Li₆¹⁷⁺ as a triangle with its edges' midpoints: a lower bound from the local energy of a combination of Slater functions

An electron moves around these fixed nuclei, with positions (x, y, z) in bohr:
  1: charge 3 at (0.693, 0, 0)
  2: charge 3 at (−0.346, 0.6, 0)
  3: charge 3 at (−0.346, −0.6, 0)
  4: charge 3 at (0.173, 0.3, 0)
  5: charge 3 at (−0.346, 0, 0)
  6: charge 3 at (0.173, −0.3, 0)
E is the ground-state energy. In atomic units, without the constant repulsion between the nuclei, H = −∇²/2 + V, where V is the sum over the nuclei of −(charge)/(distance from the nucleus). Write Δ for ∇².
A variational calculation with many Gaussians gives E ≈ −29.70 (computed). The task is to prove a lower bound without a basis set.

Terms that are alike share a coefficient, and are written as sums:
  Σ is over all the nuclei
  Σ_A is over nuclei 1, 2 and 3
  Σ_B is over nuclei 4, 5 and 6
  Σ_K is over the pairs (1, 4), (1, 6), (2, 4), (2, 5), (3, 5) and (3, 6), 0.60 apart
  Σ_L is over the pairs (4, 5), (4, 6) and (5, 6), 0.60 apart
  Σ_T is over the triples (1, 4, 6), (2, 4, 5) and (3, 5, 6)
  Σ_U is over the triple (4, 5, 6)
Inside a sum, a, b and d are the electron's distances from the first, second and third nucleus. So |∇a| = 1 and Δa = 2/a, and c = ∇a·∇b is the cosine of the angle between the directions to the two nuclei. Also r² = x² + y² + z².

For a positive function P, which may have cusps but no kink across a surface, the local energy of φ = P is
  W = Hφ/φ = V − ΔP/(2P).
For any state ψ, integration by parts gives ⟨ψ|H − W|ψ⟩ = ∫|∇ψ − ψ∇φ/φ|²/2 ≥ 0, so E ≥ inf W (Barta's inequality). If P is a linear combination of fixed functions, W ≥ a given bound is one linear constraint on the coefficients for each point, so the best bound comes from linear programs, and needs no integrals. Only a few constraints are active. Adding a multiple of f to P changes W at the rate ((V − W)f − Δf/2)/P. The sum of these rates, weighted by the active constraints' Lagrange multipliers, is the rate at which the best bound starts to change, so it gives the coefficient's sign. The exception is an f that outgrows P far away, as a negative coefficient would then make P negative. Limits are for ε → 0⁺. Where W diverges, the constraint is that its leading coefficient is not negative, and the rates are those of that coefficient. The rates use the printed coefficients. Multipliers and optimized values are only computed. The multipliers add up to 1, apart from those where W diverges, and negligible ones are left out. “Proved” means that P > 0 and W ≥ the bound were verified for all configurations by interval arithmetic on boxes, with 1/r as a coordinate far away, and with each pole bounded through its coefficient. Proved bounds are rounded down, and the gaps and their percentages come from the bounds and E as printed.

Far away, W tends to −k²/2 if P falls off as exp(−kr), so the bound can only approach E if k ≤ √(−2E) ≈ 7.71. Start with equal orbitals on all the nuclei, P = Σ(exp(−6.8a)). At a nucleus, W has a pole with coefficient 6.8/P minus the charge. For one nucleus of each kind:
  nucleus 1: P ≈ 1.035, coefficient 3.570
  nucleus 4: P ≈ 1.069, coefficient 3.361
No pole is negative, and E ≥ −43.4 is proved, which leaves a gap of 14 to the computed E. W is lowest at (0, 0, 0), 0.35 from nuclei 4, 5 and 6, which is constraint (1).

Each new term comes from a scan of simple ones, with exponents and constants sized from the variational calculation. Every candidate in turn is added, with all the coefficients roughly optimized, and is set aside if that fails or makes them very large. One of the rest is picked by how close its bound comes to the computed E, with a penalty for a long formula. The other candidates shown are sampled afterwards, favouring those that gain, but leaving out any that beat it or nearly tie. Pairs of the candidates shown are tried too, though some may be skipped. A pair is kept only if it looks clearly better than those tried that include the term picked and have no tiny coefficient. The search also tries dropping a term that it added earlier. These tries are reported only when they are adopted.

Round 1. About 70 candidates are tried for a term βf, including these:
  f = Σ_U(exp(−2.3a − 2.3b − 2.3d)).
  f = Σ_L(ab exp(−5a − 5b)), Δf = Σ_L((2a/b + 2b/a − 10a(2 + c) − 10b(2 + c) + 2c + 50ab(1 + c)) exp(−5a − 5b)).
  f = Σ_B(a exp(−20a)), Δf = Σ_B((2/a − 80 + 400a) exp(−20a)).
  f = Σ_B(a exp(−10a)), Δf = Σ_B((2/a − 40 + 100a) exp(−10a)).
With all the coefficients optimized again:
  f | rate at (1) | best β | bound
  Σ_U(exp(−2.3a − 2.3b − 2.3d)) | 7.1 | 13 | −37.1
  Σ_L(ab exp(−5a − 5b)) | 0.82 | 30 | −35.0
  Σ_B(a exp(−20a)) | −0.29 | −10 | −40.2
  Σ_B(a exp(−10a)) | 0.39 | 3.6 | −42.3
Keep Σ_L(ab exp(−5a − 5b)), so that P = Σ(exp(−6.8a)) + β Σ_L(ab exp(−5a − 5b)).
With β = 30, E ≥ −35.1 is proved, which leaves a gap of 5.4.
At the optimum, the active constraints are:
  (1) (0, 0, 0.99), 1.0 from nuclei 4, 5 and 6: multiplier 0.69
  (2) (−0.21, 0.36, 0), 0.28 from nucleus 2: multiplier 0.31

Round 2. About 70 candidates are tried for a term γf, including these:
  f = Σ_K(ab exp(−3.4a − 3.4b)), Δf = Σ_K((2a/b + 2b/a − 6.8a(2 + c) − 6.8b(2 + c) + 2c + 23.12ab(1 + c)) exp(−3.4a − 3.4b)). It outgrows P far away, so γ ≥ 0.
  f = Σ_U(abd exp(−2.3a − 2.3b − 2.3d)).
  f = Σ_K(exp(−3.4a − 6.8b)), Δf = Σ_K((−6.8/a − 13.6/b + 11.56(5 + 4c)) exp(−3.4a − 6.8b)).
  f = Σ_K((a + b) exp(−3.4a − 3.4b)), Δf = Σ_K((2/a − 6.8(a + b)/a + 2/b − 6.8(a + b)/b − 13.6(1 + c) + 23.12(1 + c)(a + b)) exp(−3.4a − 3.4b)). It outgrows P far away, so γ ≥ 0.
  f = Σ_L((a² − b²) exp(−10a) + (b² − a²) exp(−10b)), Δf = Σ_L((−60a + 20b²/a + 100a² − 100b² + 40bc) exp(−10a) + (20a²/b − 60b − 100a² + 40ac + 100b²) exp(−10b)).
  f = Σ_L((a² − b²) exp(−20a) + (b² − a²) exp(−20b)), Δf = Σ_L((−120a + 40b²/a + 400a² − 400b² + 80bc) exp(−20a) + (40a²/b − 120b − 400a² + 80ac + 400b²) exp(−20b)).
With all the coefficients optimized again:
  f | rates at (1), (2) | weighted sum | best γ | bound
  Σ_K(ab exp(−3.4a − 3.4b)) | 7.4, 0.45 | 5.2 | 2.1 | −34.1
  Σ_U(abd exp(−2.3a − 2.3b − 2.3d)) | 2.4, 0.041 | 1.7 | 0.63 | −34.2
  Σ_K(exp(−3.4a − 6.8b)) | −0.27, 1.3 | 0.22 | no gain (meaning under about 1% of what is left to gain)
  Σ_K((a + b) exp(−3.4a − 3.4b)) | 8.7, 2.5 | 6.8 | 0.72 | −33.6
  Σ_L((a² − b²) exp(−10a) + (b² − a²) exp(−10b)) | 0.096, 1.7 | 0.59 | 0.41 | −34.8
  Σ_L((a² − b²) exp(−20a) + (b² − a²) exp(−20b)) | 0.0000054, 0.15 | 0.047 | no gain
Keep Σ_K((a + b) exp(−3.4a − 3.4b)), so that P = Σ(exp(−6.8a)) + β Σ_L(ab exp(−5a − 5b)) + γ Σ_K((a + b) exp(−3.4a − 3.4b)).
With γ = 0.7 and β = 30, E ≥ −33.7 is proved, which leaves a gap of 4.0.
At the optimum, the active constraints are:
  (1) (−0.2, 0, 0), 0.15 from nucleus 5: multiplier 0.62
  (2) (−0.2, 0.35, 0), 0.29 from nucleus 2: multiplier 0.38

Round 3. About 70 candidates are tried for a term δf, including these:
  f = Σ_U(exp(−2.3a − 2.3b − 2.3d)).
  f = Σ_A(a² exp(−6.8a)), Δf = Σ_A((6 − 40.8a + 46.24a²) exp(−6.8a)). It outgrows P far away, so δ ≥ 0.
  f = Σ_L(exp(−3.4a − 3.4b)), Δf = Σ_L((−6.8/a − 6.8/b + 23.12(1 + c)) exp(−3.4a − 3.4b)).
  f = Σ_K((a² − b²) exp(−10a)), Δf = Σ_K((−60a + 20b²/a + 100a² − 100b² + 40bc) exp(−10a)).
  f = Σ_L(exp(−3.4a − 6.8b) + exp(−6.8a − 3.4b)), Δf = Σ_L((−6.8/a − 13.6/b + 11.56(5 + 4c)) exp(−3.4a − 6.8b) + (−13.6/a − 6.8/b + 11.56(5 + 4c)) exp(−6.8a − 3.4b)).
  f = Σ_B(a³ exp(−6.8a)), Δf = Σ_B((12a − 54.4a² + 46.24a³) exp(−6.8a)). It outgrows P far away, so δ ≥ 0.
  f = Σ_L(exp(−3.4a − 3.4b)/(a + b)), Δf = Σ_L((−6.8/(a(a + b)) − 6.8/(b(a + b)) + 23.12(1 + c)/(a + b) − 2/(a(a + b)²) − 2/(b(a + b)²) + 13.6(1 + c)/(a + b)² + 4(1 + c)/(a + b)³) exp(−3.4a − 3.4b)).
With all the coefficients optimized again:
  f | rates at (1), (2) | weighted sum | best δ | bound
  Σ_U(exp(−2.3a − 2.3b − 2.3d)) | 1.1, −0.031 | 0.67 | 8.3 | −32.18
  Σ_A(a² exp(−6.8a)) | −0.18, 0.14 | −0.058 | no gain
  Σ_L(exp(−3.4a − 3.4b)) | 3.7, 0.28 | 2.4 | 4.2 | −31.35
  Σ_K((a² − b²) exp(−10a)) | −0.024, 2.2 | 0.82 | 0.62 | −33.27
  Σ_L(exp(−3.4a − 6.8b) + exp(−6.8a − 3.4b)) | 5.5, −0.55 | 3.2 | 2.7 | −31.40
  Σ_B(a³ exp(−6.8a)) | −0.23, 0.055 | −0.12 | no gain
  Σ_L(exp(−3.4a − 3.4b)/(a + b)) | 11, −0.33 | 6.7 | 1.1 | −31.60
Keep Σ_L(exp(−3.4a − 3.4b)), so that P = Σ(exp(−6.8a)) + β Σ_L(ab exp(−5a − 5b)) + γ Σ_K((a + b) exp(−3.4a − 3.4b)) + δ Σ_L(exp(−3.4a − 3.4b)).
With δ = 4, γ = 5.2 and β = 29, E ≥ −31.37 is proved, which leaves a gap of 1.7.
At the optimum, the active constraints are:
  (1) (0.04, 0.38, 0), 0.16 from nucleus 4: multiplier 0.65
  (2) (−0.22, 0.39, 0), 0.24 from nucleus 2: multiplier 0.35

Round 4. So far k = 6.8. Try other values in P = Σ(exp(−ka)) + β Σ_L(ab exp(−5a − 5b)) + γ Σ_K((a + b) exp(−0.5ka − 0.5kb)) + δ Σ_L(exp(−0.5ka − 0.5kb)), optimizing the coefficients for each:
  k = 5.5: −32.80
  k = 6.1: −32.15
  k = 6.7: −31.46
  k = 6.8: −31.35
  k = 7.2: −31.72
  k = 7.7: −32.93
So k stays at 6.8.

Round 5. About 60 candidates are tried for a term ηf, including these:
  f = Σ_B(exp(−6.8a)), Δf = Σ_B((46.24 − 13.6/a) exp(−6.8a)).
  f = Σ_L(b exp(−6.8a) + a exp(−6.8b)), Δf = Σ_L((2/b − 13.6b/a + 46.24b − 13.6c) exp(−6.8a) + (2/a − 13.6a/b + 46.24a − 13.6c) exp(−6.8b)).
  f = Σ_K(exp(−3.4a − 3.4b)/(a + b)), Δf = Σ_K((−6.8/(a(a + b)) − 6.8/(b(a + b)) + 23.12(1 + c)/(a + b) − 2/(a(a + b)²) − 2/(b(a + b)²) + 13.6(1 + c)/(a + b)² + 4(1 + c)/(a + b)³) exp(−3.4a − 3.4b)).
  f = Σ_L(exp(−6.8b)/(0.3 + a) + exp(−6.8a)/(0.3 + b)), Δf = Σ_L((−13.6/(a(0.3 + b)) + 46.24/(0.3 + b) − 2/(b(0.3 + b)²) + 13.6c/(0.3 + b)² + 2/(0.3 + b)³) exp(−6.8a) + (−13.6/(b(0.3 + a)) + 46.24/(0.3 + a) − 2/(a(0.3 + a)²) + 13.6c/(0.3 + a)² + 2/(0.3 + a)³) exp(−6.8b)).
  f = Σ_K(b exp(−6.8a)), Δf = Σ_K((2/b − 13.6b/a + 46.24b − 13.6c) exp(−6.8a)).
  f = Σ_K(exp(−3.4a − 6.8b)).
With all the coefficients optimized again:
  f | rates at (1), (2) | weighted sum | best η | bound
  Σ_B(exp(−6.8a)) | 1.1, −0.91 | 0.40 | 0.63 | −31.25
  Σ_L(b exp(−6.8a) + a exp(−6.8b)) | 1.4, −1.0 | 0.56 | 0.28 | −31.28
  Σ_K(exp(−3.4a − 3.4b)/(a + b)) | 2.4, 3.3 | 2.7 | 0.22 | −31.04
  Σ_L(exp(−6.8b)/(0.3 + a) + exp(−6.8a)/(0.3 + b)) | 2.3, −2.2 | 0.73 | 0.53 | −31.22
  Σ_K(b exp(−6.8a)) | −0.66, −1.6 | −0.99 | −0.52 | −30.88
  Σ_K(exp(−3.4a − 6.8b)) | 0.93, 0.28 | 0.70 | 2.4 | −31.03
Keep Σ_K(b exp(−6.8a)), so that P = Σ(exp(−6.8a)) + β Σ_L(ab exp(−5a − 5b)) + γ Σ_K((a + b) exp(−3.4a − 3.4b)) + δ Σ_L(exp(−3.4a − 3.4b)) + η Σ_K(b exp(−6.8a)).
With η = −0.5, δ = 4, γ = 4 and β = 36, E ≥ −30.89 is proved, which leaves a gap of 1.2.

Round 6. About 60 candidates are tried for a term ζf, including these:
  f = Σ_L(exp(−3.4a − 6.8b) + exp(−6.8a − 3.4b)).
  f = Σ_L(b² exp(−6.8a) + a² exp(−6.8b)), Δf = Σ_L((6 − 13.6b²/a + 46.24b² − 27.2bc) exp(−6.8a) + (6 − 13.6a²/b + 46.24a² − 27.2ac) exp(−6.8b)). It outgrows P far away, so ζ ≥ 0.
  f = Σ_B(exp(−10a)), Δf = Σ_B((100 − 20/a) exp(−10a)).
  f = Σ_T((a + b + d) exp(−2.3a − 2.3b − 2.3d)).
  f = Σ_A(exp(−6.8a)/(1 + a)), Δf = Σ_A((−13.6/(a(1 + a)) + 46.24/(1 + a) − 2/(a(1 + a)²) + 13.6/(1 + a)² + 2/(1 + a)³) exp(−6.8a)).
  f = Σ_B(a exp(−10a)).
  f = Σ_L(exp(−3.4a − 3.4b)/(a + b)).
With all the coefficients optimized again:
  f | best ζ | bound
  Σ_L(exp(−3.4a − 6.8b) + exp(−6.8a − 3.4b)) | −1.1 | −30.77
  Σ_L(b² exp(−6.8a) + a² exp(−6.8b)) | no gain
  Σ_B(exp(−10a)) | 0.14 | −30.82
  Σ_T((a + b + d) exp(−2.3a − 2.3b − 2.3d)) | 3.9 | −30.63
  Σ_A(exp(−6.8a)/(1 + a)) | no gain
  Σ_B(a exp(−10a)) | −0.49 | −30.82
  Σ_L(exp(−3.4a − 3.4b)/(a + b)) | −0.52 | −30.76
Keep Σ_T((a + b + d) exp(−2.3a − 2.3b − 2.3d)), so that P = Σ(exp(−6.8a)) + β Σ_L(ab exp(−5a − 5b)) + γ Σ_K((a + b) exp(−3.4a − 3.4b)) + δ Σ_L(exp(−3.4a − 3.4b)) + η Σ_K(b exp(−6.8a)) + ζ Σ_T((a + b + d) exp(−2.3a − 2.3b − 2.3d)).
With ζ = 4, η = −0.48, δ = 3, γ = 1.6 and β = 24, E ≥ −30.65 is proved, which leaves a gap of 0.95.

In all, P = Σ(exp(−6.8a)) + 24 Σ_L(ab exp(−5a − 5b)) + 1.6 Σ_K((a + b) exp(−3.4a − 3.4b)) + 3 Σ_L(exp(−3.4a − 3.4b)) − 0.48 Σ_K(b exp(−6.8a)) + 4 Σ_T((a + b + d) exp(−2.3a − 2.3b − 2.3d))
gives E ≥ −30.65. The gap is 3.2% of the binding energy, −E.